A sum of squares for the Hubbard model on a tetrahedron

The operator cᵢσ removes an electron of spin σ, with nᵢσ = c†ᵢσcᵢσ and nᵢ = nᵢ↑ + nᵢ↓. Summing over both spins, over all sites and over the bonds 1–2, 1–3, 1–4, 2–3, 2–4, 3–4, H = −Σ t(c†ᵢσcⱼσ + h.c.) + Σ U nᵢ↑nᵢ↓. There are N particles. Enclose the lowest eigenvalue E₀ for
  (a) t = 1; U = −2; N = 2
  (b) t = 2 on 2–4, −1 on 1–4, 3–4 and 1 elsewhere; U = 3; N = 5

Bounds are rounded outwards (lower ones down, upper ones up). Unless stated otherwise, percentages come from the rounded numbers as printed.

(a) The aim is to write the energy as a constant plus squares A†A, whose means cannot be negative. H is unchanged by complex conjugation, ↑ ↔ ↓ and the site permutations (1 2 3 4) and (1 2). Average the ground state over the group that these generate, and write ≃ between operators that then have equal means. Then H ≃ −24c†₁↑c₂↑ − 8n₁↑n₁↓. Take
  A₁ = 10n₁↑ + n₄↓ − 9c†₁↑c₄↑ − 3n₁↑n₁↓
    A₁†A₁ = 100n₁↑ + 81n₄↑ + n₄↓ − 51n₁↑n₁↓ − 81n₁↑n₄↑ + 20n₁↑n₄↓ − 6n₁↑n₁↓n₄↓ − (90c†₁↑c₄↑ − 27n₁↓c†₁↑c₄↑ + 9n₄↓c†₁↑c₄↑ + h.c.) ≃ 182n₁↑ − 180c†₁↑c₂↑ − 51n₁↑n₁↓ − 81n₁↑n₂↑ + 20n₁↑n₂↓ + 36n₁↑c†₁↓c₂↓ − 6n₁↑n₁↓n₂↑
  A₂ = c†₁↑c₃↓ + 2c†₂↑c₃↓ − c†₂↑c₄↓ + 2c†₃↑c₃↓ + c†₄↑c₁↓ (a G condition, as squares of one-body operators are called)
    A₂†A₂ = n₁↓ + 9n₃↓ + n₄↓ − n₁↑n₃↓ − n₁↓n₄↑ − 4n₂↑n₃↓ − n₂↑n₄↓ − 4n₃↑n₃↓ − (2c†₃↓c₄↓ − 2n₂↑c†₃↓c₄↓ + 2n₃↓c†₁↑c₂↑ + 2n₃↓c†₁↑c₃↑ + 4n₃↓c†₂↑c₃↑ − c†₁↑c†₁↓c₄↑c₃↓ − c†₁↑c†₄↓c₃↓c₂↑ + 2c†₁↓c†₂↑c₄↑c₃↓ + c†₁↓c†₂↑c₄↓c₄↑ + 2c†₁↓c†₃↑c₄↑c₃↓ − 2c†₂↑c†₃↓c₄↓c₃↑ + h.c.) ≃ 11n₁↑ − 4c†₁↑c₂↑ − 4n₁↑n₁↓ − 7n₁↑n₂↓ − 12n₁↑c†₁↓c₂↓ − 2c†₁↑c†₂↓c₄↓c₃↑
  (Σn − 2) ≃ −2 + 8n₁↑, whose mean is 0
Let W = A₁†A₁ + 3A₂†A₂ − 27(Σn − 2), and compare it with the energy term by term:
operator | coefficient in W | in 8H
c†₁↑c₂↑ | −180 + 3·(−4) = −192 | −192
n₁↑n₁↓ | −51 + 3·(−4) = −63 | −64
n₁↑ | 182 + 3·11 − 27·8 = −1 | 0
n₁↑n₂↓ | 20 + 3·(−7) = −1 | 0
n₁↑c†₁↓c₂↓ | 36 + 3·(−12) = 0 | 0
n₁↑n₁↓n₂↑ | −6 | 0
n₁↑n₂↑ | −81 | 0
c†₁↑c†₂↓c₄↓c₃↑ | 3·(−2) = −6 | 0
1 | −27·(−2) = 54 | 0
So 8H ≃ W − 54 + n₁↑ − n₁↑n₁↓ + 81n₁↑n₂↑ + n₁↑n₂↓ + 6c†₁↑c†₂↓c₄↓c₃↑ + 6n₁↑n₁↓n₂↑. As ⟨W⟩ ≥ 0 and products of n's have means in [0, 1] and the other terms in [−½, ½], E₀ ≥ (−54 − 1 − 3)/8 = −29/4 = −7.25.

For an upper bound, fill the orbital (1, 1, 1, 1) with both spins. Then γᵢⱼ = ⟨c†ᵢcⱼ⟩ for one spin is the sum of vᵢvⱼ/|v|² over the orbitals v, so γ₁₁ = γ₂₂ = γ₃₃ = γ₄₄ = γ₁₂ = γ₁₃ = γ₁₄ = γ₂₃ = γ₂₄ = γ₃₄ = 1/4. By Wick's theorem, ⟨nᵢnⱼ⟩ = γᵢᵢγⱼⱼ − γᵢⱼ², without the last term for opposite spins, so ⟨n₁↑n₁↓⟩ = ⟨n₂↑n₂↓⟩ = ⟨n₃↑n₃↓⟩ = ⟨n₄↑n₄↓⟩ = 1/16. This gives −24·(1/4) = −6 from the hopping and −8·(1/16) = −1/2 from the interaction. So ⟨H⟩ = −13/2 = −6.5.

Hence −7.25 ≤ E₀ ≤ −6.5, a gap of 13% of the energy that the trial state gains by hopping (6). Numerically (uncertified) E₀ ≈ −6.6056, so the lower bound has 86% of the slack. Of the unrounded lower bound's slack in the ground state, in shares rounded to add up, the squares in turn hold 6%, 6%, and the leftover terms 88%.

(b) H is unchanged by complex conjugation, ↑ ↔ ↓ and the site permutation (1 3). Average the ground state over the group that these generate, and write ≃ between operators that then have equal means. Then H ≃ −8c†₁↑c₂↑ − 4c†₁↑c₃↑ + 8c†₁↑c₄↑ − 8c†₂↑c₄↑ + 6n₁↑n₁↓ + 3n₂↑n₂↓ + 3n₄↑n₄↓. Take
  A₁ = 5c₁↑ − 5c₂↑ + 5c₃↑ + 4c₄↑ − 4n₂↓c₂↑ + 4n₄↓c₄↑
    A₁†A₁ = 25n₁↑ + 25n₂↑ + 25n₃↑ + 16n₄↑ + 56n₂↑n₂↓ + 48n₄↑n₄↓ − (25c†₁↑c₂↑ − 25c†₁↑c₃↑ − 20c†₁↑c₄↑ + 25c†₂↑c₃↑ + 20c†₂↑c₄↑ − 20c†₃↑c₄↑ + 20n₂↓c†₁↑c₂↑ + 20n₂↓c†₂↑c₃↑ + 16n₂↓c†₂↑c₄↑ − 20n₄↓c†₁↑c₄↑ + 20n₄↓c†₂↑c₄↑ − 20n₄↓c†₃↑c₄↑ + 16n₂↓n₄↓c†₂↑c₄↑ + h.c.) ≃ 50n₁↑ + 25n₂↑ + 16n₄↑ − 100c†₁↑c₂↑ + 50c†₁↑c₃↑ + 80c†₁↑c₄↑ − 40c†₂↑c₄↑ + 56n₂↑n₂↓ + 48n₄↑n₄↓ − 80n₂↑c†₁↓c₂↓ − 32n₂↑c†₂↓c₄↓ + 80n₄↑c†₁↓c₄↓ − 40n₄↑c†₂↓c₄↓ − 32n₂↑n₄↑c†₂↓c₄↓
  A₂ = 5c†₁↑ + 5c†₃↑ − 10c†₄↑ − 2n₂↓c†₂↑ + 4n₄↓c†₄↑
    A₂†A₂ = 150 − 25n₁↑ + 4n₂↓ − 25n₃↑ − 100n₄↑ − 64n₄↓ − 4n₂↑n₂↓ + 64n₄↑n₄↓ − (25c†₁↑c₃↑ − 50c†₁↑c₄↑ − 50c†₃↑c₄↑ − 10n₂↓c†₁↑c₂↑ − 10n₂↓c†₂↑c₃↑ + 20n₂↓c†₂↑c₄↑ + 20n₄↓c†₁↑c₄↑ + 20n₄↓c†₃↑c₄↑ − 8n₂↓n₄↓c†₂↑c₄↑ + h.c.) ≃ 150 − 50n₁↑ + 4n₂↑ − 164n₄↑ − 50c†₁↑c₃↑ + 200c†₁↑c₄↑ − 4n₂↑n₂↓ + 64n₄↑n₄↓ + 40n₂↑c†₁↓c₂↓ − 40n₂↑c†₂↓c₄↓ − 80n₄↑c†₁↓c₄↓ + 16n₂↑n₄↑c†₂↓c₄↓
  A₃ = 4c†₂↑ + 3c†₄↑ − n₂↓c†₂↑
    A₃†A₃ = 25 − 16n₂↑ − 7n₂↓ − 9n₄↑ + 7n₂↑n₂↓ − (12c†₂↑c₄↑ − 3n₂↓c†₂↑c₄↑ + h.c.) ≃ 25 − 23n₂↑ − 9n₄↑ − 24c†₂↑c₄↑ + 7n₂↑n₂↓ + 6n₂↑c†₂↓c₄↓
  A₄ = 9c†₁↑ + 10c†₂↑ + 10c†₃↑ − 2n₄↓c†₄↑
    A₄†A₄ = 281 − 81n₁↑ − 100n₂↑ − 100n₃↑ + 4n₄↓ − 4n₄↑n₄↓ − (90c†₁↑c₂↑ + 90c†₁↑c₃↑ + 100c†₂↑c₃↑ − 18n₄↓c†₁↑c₄↑ − 20n₄↓c†₂↑c₄↑ − 20n₄↓c†₃↑c₄↑ + h.c.) ≃ 281 − 181n₁↑ − 100n₂↑ + 4n₄↑ − 380c†₁↑c₂↑ − 180c†₁↑c₃↑ − 4n₄↑n₄↓ + 76n₄↑c†₁↓c₄↓ + 40n₄↑c†₂↓c₄↓
  A₅ = c†₃↑c†₃↓ (a Q condition, as squares of pairs c†c† are called)
    A₅†A₅ = 1 − n₃↑ − n₃↓ + n₃↑n₃↓ ≃ 1 − 2n₁↑ + n₁↑n₁↓
  (Σn − 5) ≃ −5 + 4n₁↑ + 2n₂↑ + 2n₄↑, whose mean is 0
Let W = A₁†A₁ + 2A₂†A₂ + 18A₃†A₃ + A₄†A₄ + 360A₅†A₅ + 238(Σn − 5):
operator | in W | in 60H
c†₁↑c₂↑ | −100 − 380 = −480 | −480
c†₁↑c₃↑ | 50 + 2·(−50) − 180 = −230 | −240
c†₁↑c₄↑ | 80 + 2·200 = 480 | 480
c†₂↑c₄↑ | −40 + 18·(−24) = −472 | −480
n₁↑n₁↓ | 360 | 360
n₂↑n₂↓ | 56 + 2·(−4) + 18·7 = 174 | 180
n₄↑n₄↓ | 48 + 2·64 − 4 = 172 | 180
n₁↑ | 50 + 2·(−50) − 181 + 360·(−2) + 238·4 = 1 | 0
n₂↑c†₁↓c₂↓ | −80 + 2·40 = 0 | 0
n₄↑c†₁↓c₄↓ | 80 + 2·(−80) + 76 = −4 | 0
n₂↑ | 25 + 2·4 + 18·(−23) − 100 + 238·2 = −5 | 0
n₄↑c†₂↓c₄↓ | −40 + 40 = 0 | 0
n₄↑ | 16 + 2·(−164) + 18·(−9) + 4 + 238·2 = 6 | 0
n₂↑c†₂↓c₄↓ | −32 + 2·(−40) + 18·6 = −4 | 0
n₂↑n₄↑c†₂↓c₄↓ | −32 + 2·16 = 0 | 0
1 | 2·150 + 18·25 + 281 + 360 + 238·(−5) = 201 | 0
So 60H ≃ W − 201 − n₁↑ + 5n₂↑ − 6n₄↑ − 10c†₁↑c₃↑ − 8c†₂↑c₄↑ + 6n₂↑n₂↓ + 8n₄↑n₄↓ + 4n₂↑c†₂↓c₄↓ + 4n₄↑c†₁↓c₄↓. Thus E₀ ≥ (−201 − 1 − 6 − 5 − 4 − 2 − 2)/60 = −221/60 ≥ −3.6834.

For an upper bound, take the state (unnormalized; a ket lists its sites' occupations 0, ↑, ↓ or 2, and its own creation operators stand in the order of those sites, ↑ before ↓):
  2|22↑0⟩ − 3|2↑↑↓⟩ + 3|2↓↑↑⟩ + 2|20↑2⟩ − 2|↑220⟩ + 3|↑2↑↓⟩ − 3|↑↑2↓⟩ + 3|↑↓2↑⟩ + 3|↑↓↑2⟩ − 2|↑022⟩ on sites 1, 2, 3 and 4, with ⟨c†₁↑c₂↑⟩ = ⟨c†₁↑c₃↑⟩ = ⟨c†₁↑c₄↑⟩ = ⟨c†₂↑c₃↑⟩ = ⟨c†₃↑c₄↑⟩ = 0, ⟨c†₁↓c₂↓⟩ = ⟨c†₂↓c₃↓⟩ = 3/14, ⟨c†₁↓c₃↓⟩ = ⟨n₁↑n₁↓⟩ = ⟨n₃↑n₃↓⟩ = 13/35, ⟨c†₁↓c₄↓⟩ = ⟨c†₃↓c₄↓⟩ = −3/14, ⟨c†₂↑c₄↑⟩ = 33/70, ⟨c†₂↓c₄↓⟩ = 12/35, ⟨n₂↑n₂↓⟩ = ⟨n₄↑n₄↓⟩ = 17/70
This gives −4·(3/14) − 2·(13/35) + 4·(−3/14) − 4·(33/70) − 4·(12/35) = −40/7 from the hopping and 6·(13/35) + 6·(17/70) = 129/35 from the interaction. So ⟨H⟩ = −71/35 ≤ −2.0285.

Hence −3.6834 ≤ E₀ ≤ −2.0285, a gap of 29% of the energy that the trial state gains by hopping (5.714). Numerically E₀ ≈ −2.9342, so the upper bound has 55% of the slack. The squares hold 14%, 4%, 4%, 9%, 26%, and the leftover terms 43%.